Testing whether energies add for a quartic single well

(a) A particle on the line has H = −d²/dx² + V with V = 2x⁴ + x³/4 + 9x (ħ²/2m = 1). E₀ is its lowest energy. Let e₁ and e₂ be the corresponding energies with V replaced by V₁ = x⁴ + 9x and by V₂ = x⁴ + x³/4. Prove or refute the claim E₀ ≥ e₁ + e₂.
(b) As in (a), with V = 2x⁴ + 4x³ + 9x, V₁ = x⁴ + 4x³ and V₂ = x⁴ + 9x.

Bounds are rounded outwards (lower ones down, upper ones up). Percentages and bounds on e₁ + e₂ come from the rounded numbers as printed.

(a) Adding the two Hamiltonians counts the kinetic energy twice, so the claim is not automatic. For real W(x), integrating ‖ψ′ + Wψ‖² by parts gives H = A†A + U, with A = d/dx + W and U = V + W′ − W². As A†A ≥ 0, H ≥ inf U, and a number lies under U if the difference can be written with no negative term.

For V₁. Take ψ = φ = e^(−3(x + 7/6)²/2), so that ψ′/φ = −3x − 7/2. Averaging over the normalized φ², x is Gaussian with mean −7/6 and variance 1/6, so ⟨x⟩ = −7/6, ⟨x²⟩ = 55/36 and ⟨x⁴⟩ = 4273/1296. Then
  kinetic = ⟨9x² + 21x + 49/4⟩ = 55/4 − 49/2 + 49/4 = 3/2
  potential = ⟨x⁴ + 9x⟩ = 4273/1296 − 21/2 = −9335/1296
and e₁ ≤ 3/2 − 9335/1296 = −7391/1296 < −5.70.

For V₂. Take ψ = φ = e^(−3x²/4), so that ψ′/φ = −3x/2. Averaging over the normalized φ², x is Gaussian with mean 0 and variance 1/3, so ⟨x²⟩ = 1/3, ⟨x³⟩ = 0 and ⟨x⁴⟩ = 1/3. Then
  kinetic = ⟨9x²/4⟩ = 3/4
  potential = ⟨x⁴ + x³/4⟩ = 1/3
and e₂ ≤ 3/4 + 1/3 = 13/12 < 1.09.

For V. With W = bx² + a, U = (2 − b²)x⁴ + x³/4 − 2abx² + (2b + 9)x − a², and inf U is largest near a = 1.27 and b = −1.41. For W = 6/5 − 7x²/5,
  W′ = −14x/5 and W² = 49x⁴/25 − 84x²/25 + 36/25
  U = x⁴/25 + x³/4 + 84x²/25 + 31x/5 − 36/25
  U + 9/2 = x⁴/25 + x³/4 + 84x²/25 + 31x/5 + 153/50 = (1/25)(x² + 25x/8 + 2)² + (899/320)(x + 912/899)² + 79/8990 ≥ 0
so E₀ ≥ −9/2 = −4.5.

So e₁ + e₂ ≤ −4.61 < −4.50 ≤ E₀, and the claim is true here. Numerically (uncertified) e₁ ≈ −5.739, e₂ ≈ 1.052 and E₀ ≈ −3.871, so the sum is off by 24% of the zero-point energy (3.44).

(b) For V₁. Take ψ = φ = e^(−2(x + 23/8)²), so that ψ′/φ = −4x − 23/2. Averaging over the normalized φ², x is Gaussian with mean −23/8 and variance 1/8, so ⟨x⟩ = −23/8, ⟨x²⟩ = 537/64, ⟨x³⟩ = −12719/512 and ⟨x⁴⟩ = 305425/4096. Then
  kinetic = ⟨16x² + 92x + 529/4⟩ = 537/4 − 529/2 + 529/4 = 2
  potential = ⟨x⁴ + 4x³⟩ = 305425/4096 − 12719/128 = −101583/4096
and e₁ ≤ 2 − 101583/4096 = −93391/4096 < −22.80.

For V₂. Take ψ = φ = e^(−3(x + 7/6)²/2), so that ψ′/φ = −3x − 7/2. Averaging over the normalized φ², x is Gaussian with mean −7/6 and variance 1/6, so ⟨x⟩ = −7/6, ⟨x²⟩ = 55/36 and ⟨x⁴⟩ = 4273/1296. Then
  kinetic = ⟨9x² + 21x + 49/4⟩ = 55/4 − 49/2 + 49/4 = 3/2
  potential = ⟨x⁴ + 9x⟩ = 4273/1296 − 21/2 = −9335/1296
and e₂ ≤ 3/2 − 9335/1296 = −7391/1296 < −5.70.

For V. With W = ax², U = (2 − a²)x⁴ + 4x³ + (2a + 9)x, and inf U is largest near a = −0.160. For W = −x²/2,
  W′ = −x and W² = x⁴/4
  U = 7x⁴/4 + 4x³ + 8x
  U + 20 = 7x⁴/4 + 4x³ + 8x + 20 = (x + 2)²[(7/4)(x − 6/7)² + 26/7] ≥ 0
so E₀ ≥ −20.

So e₁ + e₂ ≤ −28.50 < −20.00 ≤ E₀, and the claim is true here. Numerically (uncertified) e₁ ≈ −22.856, e₂ ≈ −5.739 and E₀ ≈ −14.425, so the sum is off by 343% of the zero-point energy (4.13).